A lower bound worked in full for HCPH with P–H2 at 2.4 Å, (3e, 3o)

The model geometry is planar Cs, with these bond lengths in Å: C–P 1.63; C–H1 1.09; P–H2 1.44. Angles: H1–C–P 140°, H2–P–C 99°. Dihedral: H1–C–P–H2 180°. From there P–H2 is set to 2.4 Å, the pieces moving rigidly. H is the Coulomb Hamiltonian of 3 electrons in the 3 natural orbitals of a ²A′ CASSCF/def2-SVP solution, with 10 inner orbitals (8 a′, 2 a″) kept full.

Orbitals (Cs labels; main atomic weights):
1 (a′): in-plane π(C–P); P 3p 45%, C 2p 41%
2 (a′): on H2; H2 1s 82%, C 2p 14%
3 (a′): in-plane π*(C–P); P 3p 52%, C 2p 34%

With E_pq = Σ_σ a†_pσ a_qσ, and leaving out the constant energy of the nuclei and inner orbitals, H = Σ h_pq E_pq + ½ Σ (pq|rs)(E_pq E_rs − δ_qr E_ps). The integrals below, rounded to whole millihartrees (mEh), define this finite model, whose lower bounds say nothing about the continuum. Those not related to them by permutation symmetry are zero.
h₁₁ = −999, h₂₂ = −882, h₃₃ = −752, h₁₂ = −7, h₁₃ = 32, h₂₃ = −29
(11|11) = 374, (22|22) = 506, (33|33) = 380, (11|22) = 262, (11|33) = 368, (22|33) = 264
(12|12) = 62, (13|13) = 108, (23|23) = 58
(11|12) = −50, (11|13) = −28, (11|23) = 44, (12|13) = 34, (12|22) = 82, (12|23) = −57, (12|33) = −46, (13|22) = −29, (13|23) = −33, (13|33) = −21, (22|23) = −83, (23|33) = 43

Enclose its lowest doublet energy E by a trial state and a certificate short enough to check.

Energy bounds are rounded outwards (lower ones down, upper ones up), and floors on eigenvalues and the certificate's constant are rounded down. Gaps come from the printed energies.

The determinant Φ with occupations |210⟩ has E₀ = 2h₁₁ + h₂₂ + (11|11) + 2(11|22) − (12|12) = −2044. These orthogonal functions have its spin:
E₃₁²Φ/2, with coupling to Φ (13|13) = 108, lies −2h₁₁ + 2h₃₃ − (11|11) + (33|33) − 2(11|22) + 2(22|33) + (12|12) − (23|23) = 508 above it
E₂₁E₃₂Φ, with squared norm 2 and coupling to Φ −h₁₃ − (11|13) + 2(12|23) − (13|22) = −89
E₂₁E₃₁Φ, with coupling to Φ (12|13) = 34
E₃₁E₃₂Φ, with coupling to Φ (13|23) = −33
E₂₁Φ, with coupling to Φ h₁₂ + (11|12) + (12|22) = 25
On Φ and these, H − E₀ has the lower triangle [0; 108, 508; −89, 75, 568; 34, −69, −91, 504; −33, 66, 92, 57, 549; 25, −33, −136, 31, 58, 249]. The coefficients 1, −0.24, 0.13, −0.07, 0.07, −0.06 give E ≤ −2044 − 47.9435/1.1048 ≤ −2087.39. Full CI, which is numerically exact, gives E ≤ −2091.990, so the correlation energy E₀ − E is 47.990 mEh.

On 3 electrons, H is a sum over pairs of K = (h + h′)/2 + v, where h and h′ act on the pair's two electrons and v is their repulsion. A doublet has on average 1.5 singlet and 1.5 triplet pairs. Each costs at least K's lowest eigenvalue for its spin (the D condition). The normalized pair 11 has 2×(−999)/2 + 374 = −625.0, and 12 has (−999 − 882)/2 + 262 ± 62. Here are K's blocks, as rounded lower triangles, each with a floor on its eigenvalues that was proved by exact elimination.
Singlet 11, 12, 13, 22, 23, 33: [−625.0; −75.7, −616.5; −17.0, 63.5, −399.5; 62.0, 111.0, −80.6, −376.0; 48.1, −70.0, −82.5, −137.9, −495.0; 108.0, −46.7, −7.1, 58.0, 40.3, −372.0] ≥ −758.7
Triplet 12, 13, 23: [−740.5; −4.5, −615.5; −44.0, −16.5, −611.0] ≥ −754.7
So E ≥ −1.5×758.7 − 1.5×754.7 = −2270.1, a gap of 371% of the correlation energy.

Holes give the Q condition. The full shell has the Fock elements F₁₁ = −999 + 374 + 2×262 − 62 + 2×368 − 108 = 465, F₂₂ = −882 + 506 + 2×262 − 62 + 2×264 − 58 = 556, F₃₃ = −752 + 380 + 2×368 − 108 + 2×264 − 58 = 726, F₁₂ = −34, F₁₃ = −18 and F₂₃ = −15, and the energy tr(h + F) = −886. Its 3 holes have −F for h and the same repulsion, and form 1.5 singlet and 1.5 triplet pairs.
Singlet 11, 12, 13, 22, 23, 33: [−91.0; −46.7, −186.5; −26.9, 85.5, −119.5; 62.0, 140.0, −80.6, −50.0; 48.1, −77.0, −62.0, −106.8, −319.0; 108.0, −46.7, −17.0, 58.0, 71.4, −346.0] ≥ −455.9
Triplet 12, 13, 23: [−310.5; 17.5, −335.5; −37.0, 4.0, −435.0] ≥ −445.9
So E ≥ −886 − 1.5×455.9 − 1.5×445.9 = −2238.7, a gap of 306%.

Subtracting squares first does better. Let γ_pq = ⟨E_pq⟩ and Γ_pq,rs = Σ_στ ⟨a†_pσ a†_qτ a_sτ a_rσ⟩ = Γ_qp,sr = Γ_rs,pq in a real state, so that ⟨H⟩ = Σ h_pq γ_pq + ½ Σ (pr|qs) Γ_pq,rs. ‖B‖² is ⟨B†B⟩ summed over any spin components, and P†_pq = a†_p↑a†_q↓ + a†_q↑a†_p↓ (one term if p = q).
s₁ = ‖P†₂₂ + 0.48P†₁₂ − 0.12P†₂₃ − 0.05P†₃₃‖² = 1.4921 − 0.2304γ₁₁ − 1.2448γ₂₂ − 0.0169γ₃₃ − 0.96γ₁₂ + 0.1152γ₁₃ + 0.228γ₂₃ + 0.2304Γ₁₂,₁₂ + 0.2304Γ₁₂,₂₁ + 0.5Γ₂₂,₂₂ + 0.0144Γ₂₃,₂₃ + 0.0144Γ₂₃,₃₂ + 0.00125Γ₃₃,₃₃ + 0.96Γ₁₂,₂₂ − 0.1152Γ₁₂,₂₃ − 0.1152Γ₁₂,₃₂ − 0.048Γ₁₂,₃₃ − 0.24Γ₂₂,₂₃ − 0.05Γ₂₂,₃₃ + 0.012Γ₂₃,₃₃
s₂ = ‖P†₁₂ − 0.6P†₁₁ + 0.59P†₁₃ − 0.42P†₂₃‖² = 3.409 − 1.7081γ₁₁ − 1.1764γ₂₂ − 0.5245γ₃₃ + 1.6956γ₁₂ + 1.548γ₁₃ − 1.18γ₂₃ + 0.18Γ₁₁,₁₁ + Γ₁₂,₁₂ + Γ₁₂,₂₁ + 0.3481Γ₁₃,₁₃ + 0.3481Γ₁₃,₃₁ + 0.1764Γ₂₃,₂₃ + 0.1764Γ₂₃,₃₂ − 1.2Γ₁₁,₁₂ − 0.708Γ₁₁,₁₃ + 0.504Γ₁₁,₂₃ + 1.18Γ₁₂,₁₃ − 0.84Γ₁₂,₂₃ + 1.18Γ₁₂,₃₁ − 0.84Γ₁₂,₃₂ − 0.4956Γ₁₃,₂₃ − 0.4956Γ₁₃,₃₂
s₃ = ‖P†₁₁ + 0.36P†₂₂ + 0.29P†₃₃ − 0.18P†₁₃‖² = 1.2785 − 1.0324γ₁₁ − 0.1296γ₂₂ − 0.1165γ₃₃ + 0.4644γ₁₃ + 0.5Γ₁₁,₁₁ + 0.0324Γ₁₃,₁₃ + 0.0324Γ₁₃,₃₁ + 0.0648Γ₂₂,₂₂ + 0.04205Γ₃₃,₃₃ − 0.36Γ₁₁,₁₃ + 0.36Γ₁₁,₂₂ + 0.29Γ₁₁,₃₃ − 0.1296Γ₁₃,₂₂ − 0.1044Γ₁₃,₃₃ + 0.1044Γ₂₂,₃₃
s₄ = ‖P†₁₃ + 0.35P†₁₁ − 0.34P†₁₂ + 0.1P†₂₃‖² = 2.3737 − 1.2381γ₁₁ − 0.1256γ₂₂ − 1.01γ₃₃ + 0.038γ₁₂ − 0.632γ₁₃ + 0.68γ₂₃ + 0.06125Γ₁₁,₁₁ + 0.1156Γ₁₂,₁₂ + 0.1156Γ₁₂,₂₁ + Γ₁₃,₁₃ + Γ₁₃,₃₁ + 0.01Γ₂₃,₂₃ + 0.01Γ₂₃,₃₂ − 0.238Γ₁₁,₁₂ + 0.7Γ₁₁,₁₃ + 0.07Γ₁₁,₂₃ − 0.68Γ₁₂,₁₃ − 0.068Γ₁₂,₂₃ − 0.68Γ₁₂,₃₁ − 0.068Γ₁₂,₃₂ + 0.2Γ₁₃,₂₃ + 0.2Γ₁₃,₃₂

In ⟨H⟩ − 130.6s₁ − 53.2s₂ − 177.2s₃ − 9.4s₄, these coefficients change:
constant: −1.4921×130.6 − 3.409×53.2 − 1.2785×177.2 − 2.3737×9.4 ≥ −625.1
γ₁₁: −999 + 0.2304×130.6 + 1.7081×53.2 + 1.0324×177.2 + 1.2381×9.4 ≈ −683.46
γ₂₂: −882 + 1.2448×130.6 + 1.1764×53.2 + 0.1296×177.2 + 0.1256×9.4 ≈ −632.7
γ₃₃: −752 + 0.0169×130.6 + 0.5245×53.2 + 0.1165×177.2 + 1.01×9.4 ≈ −691.75
γ₁₂: −14 + 0.96×130.6 − 1.6956×53.2 − 0.038×9.4 ≈ 20.81
γ₁₃: 64 − 0.1152×130.6 − 1.548×53.2 − 0.4644×177.2 + 0.632×9.4 ≈ −109.75
γ₂₃: −58 − 0.228×130.6 + 1.18×53.2 − 0.68×9.4 ≈ −31.39
Γ₁₁,₁₁: 187 − 0.18×53.2 − 0.5×177.2 − 0.06125×9.4 ≈ 88.25
Γ₁₂,₁₂: 262 − 0.2304×130.6 − 53.2 − 0.1156×9.4 ≈ 177.62
Γ₁₂,₂₁: 62 − 0.2304×130.6 − 53.2 − 0.1156×9.4 ≈ −22.38
Γ₁₃,₁₃: 368 − 0.3481×53.2 − 0.0324×177.2 − 9.4 ≈ 334.34
Γ₁₃,₃₁: 108 − 0.3481×53.2 − 0.0324×177.2 − 9.4 ≈ 74.34
Γ₂₂,₂₂: 253 − 0.5×130.6 − 0.0648×177.2 ≈ 176.22
Γ₂₃,₂₃: 264 − 0.0144×130.6 − 0.1764×53.2 − 0.01×9.4 ≈ 252.64
Γ₂₃,₃₂: 58 − 0.0144×130.6 − 0.1764×53.2 − 0.01×9.4 ≈ 46.64
Γ₃₃,₃₃: 190 − 0.00125×130.6 − 0.04205×177.2 ≈ 182.39
Γ₁₁,₁₂: −100 + 1.2×53.2 + 0.238×9.4 ≈ −33.92
Γ₁₁,₁₃: −56 + 0.708×53.2 + 0.36×177.2 − 0.7×9.4 ≈ 38.88
Γ₁₁,₂₂: 62 − 0.36×177.2 ≈ −1.79
Γ₁₁,₂₃: 68 − 0.504×53.2 − 0.07×9.4 ≈ 40.53
Γ₁₁,₃₃: 108 − 0.29×177.2 ≈ 56.61
Γ₁₂,₁₃: 88 − 1.18×53.2 + 0.68×9.4 ≈ 31.62
Γ₁₂,₂₂: 164 − 0.96×130.6 ≈ 38.62
Γ₁₂,₂₃: −114 + 0.1152×130.6 + 0.84×53.2 + 0.068×9.4 ≈ −53.63
Γ₁₂,₃₁: 68 − 1.18×53.2 + 0.68×9.4 ≈ 11.62
Γ₁₂,₃₂: −58 + 0.1152×130.6 + 0.84×53.2 + 0.068×9.4 ≈ 2.37
Γ₁₂,₃₃: −66 + 0.048×130.6 ≈ −59.73
Γ₁₃,₂₂: −114 + 0.1296×177.2 ≈ −91.03
Γ₁₃,₂₃: −92 + 0.4956×53.2 − 0.2×9.4 ≈ −67.51
Γ₁₃,₃₂: −66 + 0.4956×53.2 − 0.2×9.4 ≈ −41.51
Γ₁₃,₃₃: −42 + 0.1044×177.2 ≈ −23.5
Γ₂₂,₂₃: −166 + 0.24×130.6 ≈ −134.66
Γ₂₂,₃₃: 58 + 0.05×130.6 − 0.1044×177.2 ≈ 46.03
Γ₂₃,₃₃: 86 − 0.012×130.6 ≈ 84.43
Sharing each, unrounded, among its equal moments gives new integrals, and a new K.
Singlet 11, 12, 13, 22, 23, 33: [−506.96; −16.63, −502.83; −11.31, 13.77, −278.93; −1.79, 34.67, −64.37, −280.26; 28.66, −53.07, −49.31, −106.32, −362.94; 56.61, −42.24, −55.42, 46.03, 48.60, −326.98] ≥ −524.91
Triplet 12, 13, 23: [−458.08; 2.15, −427.61; −0.56, −7.80, −456.23] ≥ −458.24
So E ≥ −625.1 − 1.5×524.91 − 1.5×458.24 ≥ −2099.83, a gap of 16%, and with the short trial state −2099.83 ≤ E ≤ −2087.39.

What each square buys, with the weights optimized afresh each time:
square | E ≥ with those up to it | E ≥ with all but it
s₁ | −2168.8 | −2175.9
s₂ | −2133.5 | −2162.5
s₃ | −2101.2 | −2133.5
s₄ | −2099.8 | −2101.2

A semidefinite program over all squares of aa, a†a† and a†a (DQG) certifies −2093.334 (a gap of 2.8%, in 0.02 s). Adding T1 and T2′, the sums of two squares of cubic operators whose three-electron terms cancel, gives −2091.991 (exact but for rounding).